Choosing N-representability conditions beyond P, Q and G: one C–C σ and one π bond and one Si–C σ bond of silylacetylene with its C2–Si bond stretched to 2.10 Å

Silylacetylene (C₂H₄Si, SMILES C#C[SiH3], with its heavy atoms numbered from the left), with its C2–Si bond stretched from 1.85 to 2.10 Å. Bond lengths in Å: C1–C2 1.20. We keep 6 electrons in 6 localized RHF/def2-SVP orbitals, and freeze the other 24. Filled in the mean field: 1 = σ(C1–C2), 2 = σ(C2–Si), 3 = π(C1–C2). Empty: 4 = σ*(C2–Si), 5 = π*(C1–C2), 6 = σ*(C1–C2).

H = Σ h_pq E_pq + ½ Σ (pq|rs)(E_pq E_rs − δ_qr E_ps), where E_pq = a_p†a_q + b_p†b_q, and a and b annihilate up and down electrons. Our bounds are for this finite model, defined by these rounded integrals, with h_pq = h_qp, (pq|rs) = (qp|rs) = (rs|pq) and all others zero. Repulsion integrals under 10 were replaced by their mean field. All energies are in millihartree.
h11 = −3495, h22 = −2625, h33 = −2562, h44 = −1648, h55 = −2298, h66 = −1895, h12 = −2, h14 = 30, h16 = 130, h24 = −466, h26 = 14, h35 = 202, h46 = 88
(11|11) = 758, (11|22) = 383, (11|33) = 538, (11|44) = 295, (11|55) = 536, (11|66) = 718, (22|22) = 584, (22|33) = 361, (22|44) = 442, (22|55) = 396, (22|66) = 416, (33|33) = 471, (33|44) = 278, (33|55) = 482, (33|66) = 535, (44|44) = 408, (44|55) = 302, (44|66) = 319, (55|55) = 521, (55|66) = 561, (66|66) = 738
(12|12) = 15, (13|13) = 83, (15|15) = 30, (16|16) = 132, (23|23) = 21, (24|24) = 100, (25|25) = 35, (26|26) = 23, (35|35) = 134, (36|36) = 33, (45|45) = 15, (46|46) = 10, (56|56) = 49
(11|12) = −49, (11|14) = −36, (11|24) = 105, (11|26) = −32, (11|46) = 12, (22|12) = 22, (22|14) = 15, (22|16) = −65, (22|24) = 94, (22|26) = 52, (22|35) = −113, (22|46) = 27, (33|12) = −16, (33|14) = −12, (33|24) = 86, (33|26) = −19, (44|12) = 14, (44|14) = 11, (44|16) = −51, (44|24) = 33, (44|26) = 36, (44|35) = −82, (44|46) = 19, (55|12) = −12, (55|24) = 104, (55|26) = −14, (66|12) = −39, (66|14) = −28, (66|24) = 121, (66|26) = −23, (66|46) = 19
(12|16) = −22, (12|35) = −27, (13|23) = 11, (13|25) = −30, (13|45) = −16, (13|56) = 58, (14|35) = −13, (15|23) = −15, (15|25) = 11, (15|36) = 30, (16|24) = −31, (16|26) = −25, (16|35) = 100, (16|46) = −15, (23|25) = −25, (23|34) = 10, (23|36) = −12, (23|45) = −15, (24|26) = 10, (24|35) = −41, (24|46) = 18, (25|34) = −13, (25|45) = 21, (25|56) = −21, (26|35) = −24, (26|46) = 11, (34|45) = −10, (35|46) = −12, (45|56) = −12

How cheaply can we bound the energy E of the lowest singlet to within 0.7? The variational 2-RDM (two-electron reduced density matrix) lower bound, or bootstrap, is a semidefinite program. Its unknowns are the one- and two-body moments (expectation values), and it minimizes ⟨H⟩ under conditions that the true state meets. The moments that it finds, the minimizer, need not be those of any state. They can be taken real, and averaged over spin rotations and the changes of orbitals' signs that leave H unchanged. We start with the sum rules ⟨N⟩ = 6, ⟨E_pq N⟩ = 6⟨E_pq⟩ and ⟨S²⟩ = 0, and with ⟨O†O⟩ ≥ 0 for every O that removes two electrons (the P condition), adds two (Q) or moves one (G). At each step we try further conditions, going on to larger ones, up to a limit, if none gains much. We shortlist them by their results, and from that list keep the cheapest that meets the target, or else the cheapest that gains at least nine tenths as much as the best.

For orbital 1, say, α1 = a1†a1, β1 = b1†b1, α1′ = 1 − α1, n1 = E11, m1 = 2 − n1, S1 is its spin, and z1, s1 and d1 project on zero, single and double occupation. A configuration lists the number of electrons in each orbital. The upper bound comes from a truncated configuration-interaction (CI) trial state, here multireference CISD (up to two electrons moved from 222000 or 220020), at −10714.87. Its main configurations, with their weights rounded down, are 222000 95.9%, 220020 2.2%, 202200 0.65%, 121011 0.48%, 211110 0.28%, 022002 0.13%. We build several such states with the help of full CI, which is affordable here, and pick one with a small error. Full CI also guides the search, by showing how much is left to gain. Numbers are computed in floating point unless they are called proved. Proved bounds are rounded outwards. Unproved energies and gains can be off by 1 in their last digit, as we round them so that they add up. Working uses the printed numbers, an expectation value given without working uses the unrounded moments, and a 0 may be a small number rounded.

Step 1. P, Q and G give −10720.69, which leaves a gap of 5.82. We show a few of the moments, rounded, in units of 10⁻⁴. We mostly pick ones that differ a lot from the trial state's, or that a test below depends on.
moment | meaning | trial state | minimizer
d6 | σ*(C1–C2) doubly occupied | 17 | 28
m2n4 | holes in σ(C2–Si) times electrons in σ*(C2–Si) | 307 | 437
m3n4 | holes in π(C1–C2) times electrons in σ*(C2–Si) | 43 | 160
n4n5 | electrons in σ*(C2–Si) times electrons in π*(C1–C2) | 43 | 169
S5·S6 | spin correlation of π*(C1–C2) and σ*(C1–C2) | −23 | −35
E42² | a pair from σ(C2–Si) to σ*(C2–Si) | −1634 | −1891
E51E63 | electrons from σ(C1–C2) to π*(C1–C2) and from π(C1–C2) to σ*(C1–C2) | 26 | −131
Against the trial state, the minimizer changes the terms of H that move no electrons by +7.5. Among the others, it saves most on moving a pair from σ(C2–Si) to σ*(C2–Si) (−2.6), then two electrons from σ(C1–C2) and π(C1–C2) to π*(C1–C2) and σ*(C1–C2) (−1.9), then a pair from σ(C1–C2) to σ*(C1–C2) (−1.9).
With K = n4 + n5 + n6 electrons excited, ⟨K(K − 1)⟩/⟨K⟩ would be 1 for double excitations alone. It is 1.03 in the trial state and 1.52 in the minimizer, whose excitations come in larger bunches.

Erdahl's T1 condition is ⟨O†O + OO†⟩ ≥ 0 for any sum O of products of three annihilators. The three-body terms cancel. T2 is like T1, but for products of a creator followed by two annihilators. The negative eigenvalues of the whole T1 matrix, over spin orbitals, add up to −1001 in those units, with most weight on products of the orbitals 234 (11%), 245 (9%), 156 (7%) and 355 (6%). Those of T2 add up to −5013, led by 5†24 (6%), 3†24 (5%), 2†25 (3%) and 2†35 (3%).

To find the numbered tests, we scan thousands of simple inequalities at the minimizer, and pick a few that it breaks, favouring short ones with a large estimated gain. For contrast, we sometimes add one that it meets.

(1) The spin of σ*(C1–C2) can't pair fully with σ(C1–C2) and π*(C1–C2) at once. They have spin j ≤ 1, and its product with a spin ½ is at least −(j + 1)/2. So S6·(S1 + S5) ≥ −s6.
⟨s6 + S1·S6 + S5·S6⟩ = 47 + (−27) + (−35) = −15, which is impossible. The trial state gives 4.2.

(2) This tests the amplitude for moving a pair from σ(C2–Si) to π*(C1–C2) with the T2 operators u = b5†b2a4, v = b4†b2a5 and w = a2†a4a5, writing (u,v) for ⟨u†v + vu†⟩.
(u,u) = ⟨β2α4β5′ + β2′α4′β5⟩ = ⟨α4 − β2′α4 + β2′β5 − α4β5⟩ = 115 − 107 + 38 − 52 = −6, which is already impossible
(v,v) = ⟨β2β4′α5 + β2′β4α5′⟩ = ⟨α5 + β2′β4 − β2′α5 − β4α5⟩ = 297 + 112 − 46 − 52 = 311
(w,w) = ⟨α2′α4α5 + α2α4′α5′⟩ = ⟨1 − α2′ − α4 − α5 + α2′α4 + α2′α5 + α4α5⟩ = 10000 − 117 − 115 − 297 + 112 + 38 + 33 = 9654
(u,v) = ⟨−a5†b5†b4a4⟩ = 7
(u,w) = ⟨−a5†b5†b2a2⟩ = 399
(v,w) = ⟨a4†b4†b2a2⟩ = −946
For O = 18u − 3v − w, (O,O) = 324(−6) + 9(311) + 9654 − 108(7) − 36(399) + 6(−946) = −10287, which is impossible. The trial state gives 5575.

Braces limit O to some orbitals. Three sets in braces give the orbitals for each of O's three factors. Doublet or quartet limits O to that spin. We can ask that a few orbitals have a positive reduced density matrix, with only the electron numbers and spins that the other orbitals can complete. Its higher moments are new unknowns, shared with any other condition on those orbitals. Occupation probabilities are only the diagonal of a density matrix: each pattern of up and down electrons on the orbitals gets a nonnegative probability.
A condition's cost is its number of Lagrange multipliers: one for an equation or inequality, and r(r + 1)/2 for each spin block with r rows, which makes 2034 for P, Q and G. Its least eigenvalue is that of its matrix at the current minimizer, in the moments' units, with a row for each distinct product of operators. Its gain is the rise in the bound when we add it and solve again. A density matrix has a row for each allowed state. Higher moments are chosen to make the least eigenvalue as large as possible, even where kept conditions share them.
To search for good orbitals for a type of condition, we estimate the gains of many choices, solve with up to three of the most promising, and list the best. Other candidates may just take the orbitals of a numbered test. In all we solve with 17 conditions, and list 8.
condition | cost | least eigenvalue | gain
density matrix of {2,3} | 15 | −1.2 | 0.06
occupation probabilities of {2,3,4} | 36 | −0.29 | 0.10
T1 on {2,4,5} | 37 | −11 | 0.36
(1) for every choice of orbitals | 60 | – | 0.31
density matrix of {1,5,6} | 105 | −0.53 | 0.36
doublet T1 on {2,3}{2,4,5}{2,4,5} | 120 | −23 | 0.95
(2) for every choice of orbitals | 120 | – | 0.38
T2 on {2,3,5}†{4}{2,4,5} | 141 | −29 | 0.71
We keep doublet T1 on {2,3}{2,4,5}{2,4,5}, and the gap falls to 4.87.

Step 2.
moment | meaning | trial state | minimizer
d6 | σ*(C1–C2) doubly occupied | 17 | 31
z2 | σ(C2–Si) empty | 72 | 89
m1m2 | holes in σ(C1–C2) times holes in σ(C2–Si) | 5 | 77
n4n6 | electrons in σ*(C2–Si) times electrons in σ*(C1–C2) | 4 | 73
E61² | a pair from σ(C1–C2) to σ*(C1–C2) | −735 | −919
⟨K(K − 1)⟩/⟨K⟩ is 1.42, against 1.03 in the trial state.

The negative eigenvalues of T1 add up to −784, led by 245 (10%), 156 (9%), 136 (8%) and 234 (8%). Those of T2 add up to −3748, led by 3†24 (4%), 5†24 (3%), 5†16 (3%) and 2†25 (3%).

(3) W = 2 S2·S3 + S2·S4 vanishes unless σ(C2–Si) has an unpaired electron. If only orbital 3 has one too, W ≥ −3/2, and if only 4 has, W ≥ −¾. If both have, W is ¾ in the quartet and −¾ ± ½√3 in the doublets. So, rounding down, W ≥ −(13/8) s2.
⟨(13/8) s2 + 2 S2·S3 + S2·S4⟩ = (13/8)(33) + 2(−29) + (−11) ≈ −15.4, which is impossible. The trial state gives 13.8. Mixing in 15.4/29.2 ≈ 53% of the trial state would repair it, so alone it can close at most that much of the gap.

(4) This tests the spins and occupations of σ(C1–C2), π*(C1–C2) and σ*(C1–C2) with the T2 operators u = b6†a5a6, v = b1†a1a5 and w = b2†a1a5.
(u,u) = ⟨α5α6β6′ + α5′α6′β6⟩ = ⟨β6 + α5α6 − α5β6 − α6β6⟩ = 53 + 11 − 35 − 31 = −2, which is already impossible
(v,v) = ⟨α1β1′α5 + α1′β1α5′⟩ = ⟨α1′ − α1′β1′ − α1′α5 + β1′α5⟩ = 55 − 29 − 21 + 34 = 39
(w,w) = ⟨α1β2′α5 + α1′β2α5′⟩ = ⟨α1′ − α1′β2′ − α1′α5 + β2′α5⟩ = 55 − 17 − 21 + 34 = 51
(u,v) = ⟨a1†b6†b1a6⟩ = 17
(u,w) = ⟨a6†b2†b6a1⟩ = −8
(v,w) = ⟨b2†b1α1′ − b2†b1α5⟩ = −1 − (−9) = 8
For O = 4u − 2v + w, (O,O) = 16(−2) + 4(39) + 51 − 16(17) + 8(−8) − 4(8) = −193, which is impossible. The trial state gives 38. So alone it can close at most 193/231 ≈ 84% of the gap.

We solve with 19 conditions, and list 10.
condition | cost | least eigenvalue | gain
(3) alone | 1 | – | 0.10
(4) alone | 1 | – | 0.35
quartet T2 on {2,6}†{2,5}{3,5} | 21 | −8.2 | 0.17
T1 on {1,5,6} | 37 | −9.2 | 0.15
T1 on {5}{1,4}{2,4,6} | 81 | −14 | 0.81
T2 on {1,2,5}†{4}{2,5} | 99 | −10 | 0.33
T2 on {1,2,6}†{5}{1,6} | 99 | −9.3 | 0.41
density matrix of {2,4,5} | 105 | −0.60 | 0.42
density matrix of {2,3,4} | 105 | −0.91 | 0.45
T2 on {2,3,5}†{4}{2,4,5} | 141 | −8.0 | 0.25
We keep T1 on {5}{1,4}{2,4,6}, and the gap falls to 4.06.

Step 3.
moment | meaning | trial state | minimizer
d6 | σ*(C1–C2) doubly occupied | 17 | 30
m3n4 | holes in π(C1–C2) times electrons in σ*(C2–Si) | 43 | 154
n4n5 | electrons in σ*(C2–Si) times electrons in π*(C1–C2) | 43 | 156
E61² | a pair from σ(C1–C2) to σ*(C1–C2) | −735 | −867
E13E65 | electrons from π(C1–C2) to σ(C1–C2) and from π*(C1–C2) to σ*(C1–C2) | −28 | −53
⟨K(K − 1)⟩/⟨K⟩ is 1.48, against 1.03 in the trial state.

The negative eigenvalues of T1 add up to −589, led by 245 (8%), 246 (7%), 136 (6%) and 234 (5%). Those of T2 add up to −3125, led by 3†24 (4%), 2†25 (3%), 5†16 (3%) and 5†24 (3%).

(5) This tests the amplitude for moving two electrons from π(C1–C2) and π*(C1–C2) to σ(C1–C2) and σ*(C1–C2) with the T2 operators u = b6†a5a6, v = b3†a1a6 and w = b2†a3a6.
(u,u) = ⟨α5α6β6′ + α5′α6′β6⟩ = ⟨β6 + α5α6 − α5β6 − α6β6⟩ = 53 + 12 − 32 − 30 = 3
(v,v) = ⟨α1β3′α6 + α1′β3α6′⟩ = ⟨α1′ − α1′β3′ − α1′α6 + β3′α6⟩ = 55 − 34 − 45 + 28 = 4
(w,w) = ⟨β2′α3α6 + β2α3′α6′⟩ = ⟨α3′ − β2′α3′ + β2′α6 − α3′α6⟩ = 291 − 43 + 21 − 21 = 248
(u,v) = ⟨−a1†b6†b3a5⟩ = 9
(u,w) = ⟨−a3†b6†b2a5⟩ = 32
(v,w) = ⟨−a3†b3†b2a1⟩ = −24
For O = 6u − 5v − w, (O,O) = 36(3) + 25(4) + 248 − 60(9) − 12(32) + 10(−24) = −708, which is impossible. The trial state gives 263. So alone it can close at most 708/971 ≈ 73% of the gap.

We solve with 36 conditions, and list 12. From a long list like this one we also drop some at random, but never the best of all.
condition | cost | least eigenvalue | gain
(5) alone | 1 | – | 0.28
(5) with any coefficients | 6 | −11 | 0.28
T2 on {2,4,6}†{2}{3,5} | 99 | −11 | 0.21
density matrix of {2,3,4} | 105 | −1.2 | 0.29
T1 on {2,6}{4,6}{1,2,4} | 130 | −19 | 0.55
T1 on {2,4}{1,2,6}{1,4,6} | 181 | −19 | 0.69
T1 on {1,2,4,6} | 220 | −20 | 0.79
quartet T2 on {1,2,4,6}†{2,4,5}{3,4,5} | 300 | −13 | 0.52
T2 on {2,4}†{1,6}{1,2,4,6} | 355 | −19 | 0.36
density matrices of {1,2,3}, {1,2,4}, {1,2,6} and {2,3,4} | 420 | −1.6 | 0.56
T2 on {1,2,3}†{2,3}{4,5,6} | 837 | −14 | 0.43
T1 on {1,2,4,5,6} | 875 | −21 | 1.05
We keep T1 on {1,2,4,5,6}, and the gap falls to 3.01.

Step 4.
moment | meaning | trial state | minimizer
m2n5 | holes in σ(C2–Si) times electrons in π*(C1–C2) | 57 | 124
m3n4 | holes in π(C1–C2) times electrons in σ*(C2–Si) | 43 | 116
m3n5 | holes in π(C1–C2) times electrons in π*(C1–C2) | 980 | 1046
n4n5 | electrons in σ*(C2–Si) times electrons in π*(C1–C2) | 43 | 117
E61² | a pair from σ(C1–C2) to σ*(C1–C2) | −735 | −862
Against the trial state, the minimizer changes the terms of H that move no electrons by +4.8. Among the others, it saves most on moving a pair from σ(C1–C2) to σ*(C1–C2) (−1.7), then two electrons from σ(C1–C2) and π(C1–C2) to π*(C1–C2) and σ*(C1–C2) (−1.0), then a pair from π(C1–C2) to π*(C1–C2) (−0.7).
⟨K(K − 1)⟩/⟨K⟩ is 1.31, against 1.03 in the trial state.

The negative eigenvalues of T1 add up to −291, led by 136 (8%), 245 (8%), 235 (8%) and 126 (6%). Those of T2 add up to −1520, led by 5†35 (4%), 5†16 (4%), 3†24 (4%) and 3†35 (3%).

(6) This tests the amplitude for moving two electrons from π(C1–C2) and σ*(C2–Si) to σ(C2–Si) and π*(C1–C2) with the T1 operators u = b2a3a5, v = a1b2a6, w = a1b1a6 and x = a3b3a4.
(u,u) = ⟨β2α3α5 + β2′α3′α5′⟩ = ⟨α5 + β2′α3′ − β2′α5 − α3′α5⟩ = 287 + 33 − 34 − 273 = 13
(v,v) = ⟨α1β2α6 + α1′β2′α6′⟩ = ⟨α6 + α1′β2′ − α1′α6 − β2′α6⟩ = 50 + 11 − 43 − 11 = 7
(w,w) = ⟨α1β1α6 + α1′β1′α6′⟩ = ⟨α6 + α1′β1′ − α1′α6 − β1′α6⟩ = 50 + 23 − 43 − 25 = 5
(x,x) = ⟨α3β3α4 + α3′β3′α4′⟩ = ⟨α4 + α3′β3′ − α3′α4 − β3′α4⟩ = 102 + 245 − 28 − 30 = 289
(u,v) = ⟨−a1†a6†a5a3⟩ = 8
(u,w) = 0
(u,x) = ⟨−a5†b2†b3a4⟩ = −62
(v,w) = ⟨−b2†b1α1′ + b2†b1α6⟩ = −2 + 5 = 3
(v,x) = 0
(w,x) = 0
For O = 5u − 4v + w + x, (O,O) = 25(13) + 16(7) + 5 + 289 − 40(8) + 10(0) + 10(−62) − 8(3) − 8(0) + 2(0) = −233, which is impossible. The trial state gives 101.

T2′ extends T2 by letting each of its two squares add its own single annihilators, on any of the same orbitals, to O. Three-positivity is ⟨O†O⟩ ≥ 0 for every O with terms of degree one and three, with the three-body moments as new unknowns.
We solve with 22 conditions, and list 10.
condition | cost | least eigenvalue | gain
(6) with any coefficients | 10 | −5.1 | 0.28
T1 on {1,2,4,6} | 220 | 0 | 0.00
T1 on {2,3,4,5} | 220 | −5.3 | 0.15
T2 on {2,4,6}†{3,5}{2,4,6} | 837 | −11 | 0.39
density matrix of {2,3,5,6} | 860 | −0.43 | 0.54
T1 on {1,3,5}{2,4,5}{2,5,6} | 861 | −9.9 | 0.67
T1 on {1,2,3,5,6} | 875 | −12 | 0.52
three-positivity on {1,5,6} | 1094 | −1.2 | 0.05
density matrices of {2,3,4,5} and {2,3,5,6} | 1720 | −0.46 | 0.91
T2′ on {1,2,4,6}†{3,5}{2,4,6} | 2130 | −15 | 0.65
The last addition has cut the gain of T1 on {1,2,4,6} from 0.79 to 0.00. We keep the density matrices of {2,3,4,5} and {2,3,5,6}, and the gap falls to 2.10.

Step 5. The unit is now 10⁻⁵.
moment | meaning | trial state | minimizer
m1m2 | holes in σ(C1–C2) times holes in σ(C2–Si) | 53 | 364
m1n4 | holes in σ(C1–C2) times electrons in σ*(C2–Si) | 83 | 418
m1n6 | holes in σ(C1–C2) times electrons in σ*(C1–C2) | 1096 | 1290
E61² | a pair from σ(C1–C2) to σ*(C1–C2) | −7350 | −8354
E13E65 | electrons from π(C1–C2) to σ(C1–C2) and from π*(C1–C2) to σ*(C1–C2) | −276 | −430

The negative eigenvalues of T1 add up to −1793, led by 156 (9%), 136 (8%), 234 (8%) and 126 (7%). Those of T2 add up to −7276, led by 5†16 (4%), 3†16 (4%), 5†36 (3%) and 3†15 (3%).

(7) This tests the amplitude for moving two electrons from π(C1–C2) and π*(C1–C2) to σ(C1–C2) and σ*(C1–C2) with the T1 operators u = a1b1a6, v = a1b2a6, w = a1b3a5 and x = b1a2a6.
(u,u) = ⟨α1β1α6 + α1′β1′α6′⟩ = ⟨α6 + α1′β1′ − α1′α6 − β1′α6⟩ = 50
(v,v) = ⟨α1β2α6 + α1′β2′α6′⟩ = ⟨α6 + α1′β2′ − α1′α6 − β2′α6⟩ = 88
(w,w) = ⟨α1β3α5 + α1′β3′α5′⟩ = ⟨α5 + α1′β3′ − α1′α5 − β3′α5⟩ = 481
(x,x) = ⟨β1α2α6 + β1′α2′α6′⟩ = ⟨α6 + β1′α2′ − β1′α6 − α2′α6⟩ = 261
(u,v) = ⟨−b2†b1α1′ + b2†b1α6⟩ = 21
(u,w) = ⟨a6†b1†b3a5⟩ = −149
(u,x) = ⟨a2†a1β1′ − a2†a1α6⟩ = −69
(v,w) = ⟨a6†b2†b3a5⟩ = 26
(v,x) = ⟨−a1†b2†b1a2⟩ = −1
(w,x) = 0
For O = 4u − v + w + x, (O,O) = 16(50) + 88 + 481 + 261 − 8(21) + 8(−149) + 8(−69) − 2(26) − 2(−1) + 2(0) = −332, which is impossible. The trial state gives 270. So alone it can close at most 332/602 ≈ 55% of the gap.

(8) This tests the amplitude for moving two electrons from π(C1–C2) and π*(C1–C2) to σ(C1–C2) and σ*(C1–C2) with the T2 operators u = b5†a1a6, v = b6†a3a6, w = b5†a2a6 and x = b1†a1a3.
(u,u) = ⟨α1β5′α6 + α1′β5α6′⟩ = ⟨α6 + α1′β5 − α1′α6 − β5α6⟩ = 74
(v,v) = ⟨α3α6β6′ + α3′α6′β6⟩ = ⟨α6 − α3′α6 + α3′β6 − α6β6⟩ = 327
(w,w) = ⟨α2β5′α6 + α2′β5α6′⟩ = ⟨α6 + α2′β5 − α2′α6 − β5α6⟩ = 366
(x,x) = ⟨α1β1′α3 + α1′β1α3′⟩ = ⟨β1′ − α1′β1′ + α1′α3′ − β1′α3′⟩ = 149
(u,v) = ⟨−a1†b6†b5a3⟩ = 149
(u,w) = ⟨−a2†a1β5 + a2†a1α6⟩ = 120
(u,x) = ⟨−a6†b1†b5a3⟩ = 83
(v,w) = ⟨−a2†b6†b5a3⟩ = −26
(v,x) = ⟨a1†b6†b1a6⟩ = 191
(w,x) = 0
For O = 7u − 3v − 2w + x, (O,O) = 49(74) + 9(327) + 4(366) + 149 − 42(149) − 28(120) + 14(83) + 12(−26) − 6(191) − 4(0) = −1732, which is impossible. The trial state gives 615.

(9) X = α2′ + α3′ − α4 takes integer values, so X(X − 1) ≥ 0.
⟨½X(X − 1)⟩ = ⟨α4 + α2′α3′ − α2′α4 − α3′α4⟩ = 1012 + 60 − 906 − 154 = 12, so it holds. The trial state gives 21.9.

We solve with 16 conditions, and list 12.
condition | cost | least eigenvalue | gain
(7) alone | 1 | – | 0.04
(8) with any coefficients | 10 | −31 | 0.10
(7) with any coefficients | 10 | −19 | 0.05
(9) for every choice of orbitals | 20 | – | 0.00
density matrices of {1,2,3}, {1,2,4}, {1,2,5} and {1,2,6} | 420 | −0.12 | 0.05
T2 on {1,5,6}†{3,6}{1,2,3} | 681 | −32 | 0.11
density matrix of {1,2,4,6} | 860 | −2.5 | 0.55
T1 on {1,3,5}{2,4,5}{2,5,6} | 861 | −61 | 0.20
three-positivity on {1,2,4} | 1094 | 5.5 | 0.00
quartet T2 on {1,2,3,4,5,6}†{1,4,5,6}{3,4,5,6} | 1830 | −64 | 0.44
all of T1 | 2695 | −114 | 0.91
quartet T2 on {1,2,3,4,5}†{1,3,4,5,6}{2,3,4,5,6} | 2850 | −77 | 0.72
We keep all of T1, and the gap falls to 1.19.

Step 6. The unit is now 10⁻⁴.
moment | meaning | trial state | minimizer
m2 | holes in σ(C2–Si) | 184 | 201
n4 | electrons in σ*(C2–Si) | 175 | 196
m1n4 | holes in σ(C1–C2) times electrons in σ*(C2–Si) | 8 | 24
E42E53 | electrons from σ(C2–Si) to σ*(C2–Si) and from π(C1–C2) to π*(C1–C2) | 769 | 849
E61E53 | electrons from σ(C1–C2) to σ*(C1–C2) and from π(C1–C2) to π*(C1–C2) | −1204 | −1248

The negative eigenvalues of T2 add up to −174, led by 5†35 (6%), 5†36 (5%), 3†35 (5%) and 3†15 (4%).

We solve with 6 conditions, and list 5.
condition | cost | least eigenvalue | gain
density matrices of {1,2,3}, {1,2,4}, {1,2,5} and {1,2,6} | 420 | 0.03 | 0.00
quartet T2 on {1,2,3,4,5}†{1,3,4,5,6}{2,3,4,5,6} | 2850 | −1.7 | 0.11
quartet T2 | 4095 | −2.3 | 0.17
T2 on {2,3,5,6}†{1,2,5,6}{1,3,5,6} | 5098 | −0.15 | 0.00
all of T2′ | 30201 | −11 | 0.74
We keep all of T2′, and the gap falls to 0.45.

These six additions cost 35692, and meet the target. Leaving out each addition in turn would lose 0.00, 0.00, 0.00, 0.00, 0.00 and 0.74. So all of T1, the costliest that the target can spare, could now be dropped, which would save 2695 and leave a gap of 0.45. For comparison, P, Q and G would leave 1.30 with all of T1 at a cost of 2695.

For the conditions that we kept, the Lagrange multipliers write H as a constant plus terms with nonnegative expectation values (a sum-of-squares certificate, too long to print). Rounding them and the trial state, checking in exact arithmetic and rounding the result outwards proves −10715.33 ≤ E ≤ −10714.87.
Evaluating the certificate in the trial state shows where the remaining gap is, rounded so as to add up: 0.02 in P, 0.01 in Q, 0.09 in G and 0.33 in all of T2′. The other conditions have under 0.01 each. Full CI gives −10715.23, so 0.36 of the gap is the trial state's own error.